Density-matrix bounds for H₃SiNH⁻ as the orbital space grows

The model geometry is Cs, with these bond lengths in Å: Si–N 1.67; N–H1 1.02; Si–H2, Si–H4 1.55; Si–H3 1.52. Angles: H3–Si–N 110°, H2–Si–N 122°, H1–N–Si 114°. Dihedrals: H2–Si–N–H1 −62°, H3–Si–N–H1 180°. H(M) is the Coulomb Hamiltonian of 10 electrons in the 5 highest filled orbitals of restricted Hartree–Fock/def2-SVP and the first M − 5 of their MP2 natural virtual orbitals, with 8 inner orbitals (7 a′, 1 a″) kept full. This finite model is defined by its integrals in double precision, and its lower bounds say nothing about the continuum.

Orbitals (Cs labels; main atomic weights; outer means beyond the valence shells):
1 (a′): σ(Si–N, N–H1); N 2p 40%, Si 3p 24%, H1 1s 16%
2 (a″): σ(Si–H2, Si–H4); H2/H4 1s 54%, Si 3p 39%
3 (a′): σ(Si–H3); H3 1s 43%, Si 3p 31%
4 (a′): on N; N 2p 71%, N 2s 9%
5 (a″): on N; N 2p 79%, H2/H4 1s 15%
6 (a″): σ*(Si–H2, Si–H4); Si 3p 40%, H2/H4 1s 15%, non-valence 30%
7 (a′): σ*(Si–N, Si–H); Si 3p 28%, N 2p 17%, Si 3s 13%, non-valence 28%
8 (a′): σ*(Si–N, N–H1); N 2p 33%, H1 1s 24%, Si 3p 17%, non-valence 14%
9 (a′): σ*(Si–N, N–H, Si–H); Si 3p 16%, H1 1s 16%, H3 1s 13%, non-valence 32%
10 (a′): σ*(Si–H); Si 3p 27%, H2/H4 1s 26%, Si 3s 17%, non-valence 20%
11 (a″): outer

E(M) is its lowest singlet eigenvalue, in millihartree (mEh) from the Hartree–Fock determinant Φ, at −345.5302 hartree. How tight are the lower bounds at M = 6, 7, 8, 9, 10 and 11, and does a bound for one space hold in the next?

Energy bounds are rounded outwards (lower ones down, upper ones up), and the tabulated MP2, CCSD and CCSD(T) energies towards E. The gaps and percentages that follow come from the printed numbers, and are rounded up where marked ≤.

⟨H⟩ is linear in the one- and two-electron density matrices (the moments), so its minimum under conditions that every state obeys is a lower bound, here certified in interval arithmetic. The minimizing moments are called the optimum. With annihilators a, occupations n = a†a and their total N, ⟨B†B⟩ ≥ 0 for any linear combination B of monomials aa (D), a†a† (Q) or a†a (G). For aaa (T1) or a†aa (T2), the three-electron terms cancel in ⟨B†B + BB†⟩ ≥ 0. The moments are spin-invariant, and obey the sum rules ⟨X(N − 10)⟩ = ⟨XS_z⟩ = 0 for X = 1 or a†a.

The MP2 occupations of orbitals 6 to 11 are 0.027, 0.025, 0.019, 0.0085, 0.0071, 0.0060. Full CI gives the trial states Ψ, which are numerically exact.
M | determinants | totally symmetric singlet functions | distinct moments | E ≤
6 | C(6,5)² = 36 | 12 | 201 | −13.1545
7 | C(7,5)² = 441 | 104 | 353 | −41.2257
8 | C(8,5)² = 3,136 | 606 | 583 | −69.1409
9 | C(9,5)² = 15,876 | 2,688 | 918 | −75.95
10 | C(10,5)² = 63,504 | 9,800 | 1,391 | −83.90
11 | C(11,5)² = 213,444 | 30,632 | 1,969 | −92.57

Lower bounds, each with its gap over the correlation energy −E(M) and its seconds (– was not run):
M | DQ | DQG | DQG+T1 | DQG+T1+T2
6 | −13.1546 (≤ 0.00077%, 0.03) | −13.1546 (≤ 0.00077%, 0.07) | −13.1546 (≤ 0.00077%, 0.1) | −13.1546 (≤ 0.00077%, 0.5)
7 | −138.3 (235%, 0.07) | −42.055 (2.0%, 0.2) | −41.872 (1.6%, 0.3) | −41.3305 (0.25%, 1.9)
8 | −416 (502%, 0.3) | −71.83 (3.9%, 0.3) | −70.776 (2.4%, 0.7) | −69.3302 (0.27%, 8.2)
9 | −460 (506%, 0.5) | −84.34 (11%, 0.7) | −79.31 (4.4%, 2.4) | –
10 | −741 (783%, 1.9) | −99.12 (18%, 2.8) | −89.45 (6.6%, 4.5) | –
11 | −876 (846%, 3.2) | −112.12 (21%, 5.0) | −100.81 (8.9%, 11) | –
At M = 6 there are only two holes, for which Q is exact.

At M = 7 (moments are uncertified), the DQG optimum violates T1, for example on orbitals 3 [σ(Si–H3)], 4, 5 [on N], 6 [σ*(Si–H2, Si–H4)] and 7 [σ*(Si–N, Si–H)]. Take B₁ = a₇↓a₇↑a₃↑, B₂ = a₇↑a₆↑a₅↓ and B₃ = a₇↓a₇↑a₄↑ (braces are anticommutators).
rounded mean of | Ψ | DQG
{B₁†, B₁} = n₃↑n₇↑n₇↓ + (1−n₃↑)(1−n₇↑)(1−n₇↓) = 1 − n₃↑ − n₇↑ − n₇↓ + n₃↑n₇↑ + n₃↑n₇↓ + n₇↑n₇↓ | 0.00627 | 0.00704
{B₂†, B₂} = n₅↓n₆↑n₇↑ + (1−n₅↓)(1−n₆↑)(1−n₇↑) | 0.00405 | 0.00470
{B₃†, B₃} = n₄↑n₇↑n₇↓ + (1−n₄↑)(1−n₇↑)(1−n₇↓) | 0.00125 | 0.00093
{B₁†, B₂} = −[n₇↑ + (1−n₇↑)]a†₃↑a†₇↓a₆↑a₅↓ = −a†₃↑a†₇↓a₆↑a₅↓ | 0.00028 | 0.00050
{B₁†, B₃} = [n₇↑n₇↓ − (1−n₇↑)(1−n₇↓)]a†₃↑a₄↑ = −(1 − n₇↑ − n₇↓)a†₃↑a₄↑ | 0.00197 | 0.00225
{B₂†, B₃} = −[n₇↑ + (1−n₇↑)]a†₅↓a†₆↑a₇↓a₄↑ = −a†₅↓a†₆↑a₇↓a₄↑ | −0.00115 | −0.00191
For B = B₁ − B₂ − 2B₃, the last column gives ⟨B†B + BB†⟩ = 0.00704 + 0.00470 + 4×0.00093 − 2×0.00050 − 4×0.00225 − 4×0.00191 = −0.00218, against 0.00228 in Ψ. Alone, this 3×3 block gives E ≥ −42.038, closing 2.0% of the gap.

At M = 7, the DQG optimum violates T2, for example on orbitals 4, 5 [on N], 6 [σ*(Si–H2, Si–H4)] and 7 [σ*(Si–N, Si–H)]. Take B₁ = a†₇↓a₇↑a₆↑ and B₂ = a†₅↓a₇↑a₄↑.
rounded mean of | Ψ | DQG
{B₁†, B₁} = n₆↑n₇↑(1−n₇↓) + (1−n₆↑)(1−n₇↑)n₇↓ = n₇↓ + n₆↑n₇↑ − n₆↑n₇↓ − n₇↑n₇↓ | 0.0042 | 0.0046
{B₂†, B₂} = n₄↑(1−n₅↓)n₇↑ + (1−n₄↑)n₅↓(1−n₇↑) | 0.0007 | 0.0002
{B₁†, B₂} = [n₇↑ + (1−n₇↑)]a†₅↓a†₆↑a₇↓a₄↑ = a†₅↓a†₆↑a₇↓a₄↑ | 0.0012 | 0.0019
In the last column the cross term's size exceeds the Cauchy–Schwarz limit √(0.0046×0.0002) = 0.0010. For B = B₁ − 2B₂, ⟨B†B + BB†⟩ = 0.0046 + 4×0.0002 − 4×0.0019 = −0.0022, against 0.0022 in Ψ. Alone, this 2×2 block gives E ≥ −42.044, closing 1.3% of the gap.

At M = 8, the DQG optimum violates T1, for example on orbitals 1 [σ(Si–N, N–H1)], 3 [σ(Si–H3)], 4 [on N], 7 [σ*(Si–N, Si–H)] and 8 [σ*(Si–N, N–H1)]. Take B₁ = a₇↓a₇↑a₃↑, B₂ = a₈↑a₇↑a₁↓ and B₃ = a₇↓a₇↑a₄↑.
rounded mean of | Ψ | DQG
{B₁†, B₁} = n₃↑n₇↑n₇↓ + (1−n₃↑)(1−n₇↑)(1−n₇↓) = 1 − n₃↑ − n₇↑ − n₇↓ + n₃↑n₇↑ + n₃↑n₇↓ + n₇↑n₇↓ | 0.0064 | 0.0069
{B₂†, B₂} = n₁↓n₇↑n₈↑ + (1−n₁↓)(1−n₇↑)(1−n₈↑) | 0.0043 | 0.0050
{B₃†, B₃} = n₄↑n₇↑n₇↓ + (1−n₄↑)(1−n₇↑)(1−n₇↓) | 0.0024 | 0.0010
{B₁†, B₂} = [n₇↑ + (1−n₇↑)]a†₃↑a†₇↓a₈↑a₁↓ = a†₃↑a†₇↓a₈↑a₁↓ | 0.0002 | −0.0001
{B₁†, B₃} = [n₇↑n₇↓ − (1−n₇↑)(1−n₇↓)]a†₃↑a₄↑ = −(1 − n₇↑ − n₇↓)a†₃↑a₄↑ | 0.0025 | 0.0028
{B₂†, B₃} = [n₇↑ + (1−n₇↑)]a†₁↓a†₈↑a₇↓a₄↑ = a†₁↓a†₈↑a₇↓a₄↑ | 0.0011 | 0.0023
For B = B₁ + B₂ − 2B₃, the last column gives ⟨B†B + BB†⟩ = 0.0069 + 0.0050 + 4×0.0010 − 2×0.0001 − 4×0.0028 − 4×0.0023 = −0.0047, against 0.0063 in Ψ. Alone, this 3×3 block gives E ≥ −71.79, closing 1.5% of the gap.

At M = 8, the DQG optimum violates T2, for example on orbitals 3 [σ(Si–H3)], 4 [on N] and 7 [σ*(Si–N, Si–H)]. Take B₁ = a†₄↓a₇↑a₃↑ and B₂ = a†₄↓a₇↑a₄↑.
rounded mean of | Ψ | DQG
{B₁†, B₁} = n₃↑(1−n₄↓)n₇↑ + (1−n₃↑)n₄↓(1−n₇↑) = n₄↓ − n₃↑n₄↓ + n₃↑n₇↑ − n₄↓n₇↑ | 0.0059 | 0.0071
{B₂†, B₂} = n₄↑(1−n₄↓)n₇↑ + (1−n₄↑)n₄↓(1−n₇↑) | 0.0014 | 0.0003
{B₁†, B₂} = [(1−n₄↓)n₇↑ − n₄↓(1−n₇↑)]a†₃↑a₄↑ = −(n₄↓ − n₇↑)a†₃↑a₄↑ | 0.0021 | 0.0023
In the last column the cross term's size exceeds the Cauchy–Schwarz limit √(0.0071×0.0003) = 0.0015. For B = B₁ − 3B₂, ⟨B†B + BB†⟩ = 0.0071 + 9×0.0003 − 6×0.0023 = −0.0040, against 0.0059 in Ψ. Alone, this 2×2 block gives E ≥ −71.81, closing 0.7% of the gap.

The best bounds enclose the fall in E at each step. The last two columns name the first trial state that lies below the smaller space's lower bound.
step | at least | at most | undercuts DQG | undercuts DQ
6 → 7 | −13.1546 − (−41.2257) = 28.0711 | −13.1545 − (−41.3305) = 28.176 | M = 7 | M = 7
7 → 8 | −41.3305 − (−69.1409) = 27.8104 | −41.2257 − (−69.3302) = 28.1045 | M = 8 | none here
8 → 9 | −69.3302 − (−75.95) = 6.6198 | −69.1409 − (−79.31) = 10.1691 | M = 9 | none here
9 → 10 | −79.31 − (−83.90) = 4.59 | −75.95 − (−89.45) = 13.5 | M = 11 | none here
10 → 11 | −89.45 − (−92.57) = 3.12 | −83.90 − (−100.81) = 16.91 | none here | none here
So a bound does not carry over: the best one for M = 6, 7, 8, 9 or 10 is provably false in the next space.

Floating-point approximations, and the side of E(M) on which the bounds put them:
M | MP2 | CCSD | CCSD(T)
6 | −8.9 above | −13.1546 undecided | −13.1546 undecided
7 | −34.7 above | −40.96 above | −41.110 above
8 | −65.8 above | −68.59 above | −68.79 above
9 | −71.4 above | −75.20 above | −75.59 above
10 | −77.2 above | −83.01 above | −83.52 above
11 | −84.8 above | −91.34 above | −92.19 above
With all 39 virtual orbitals, MP2 gives −182.1.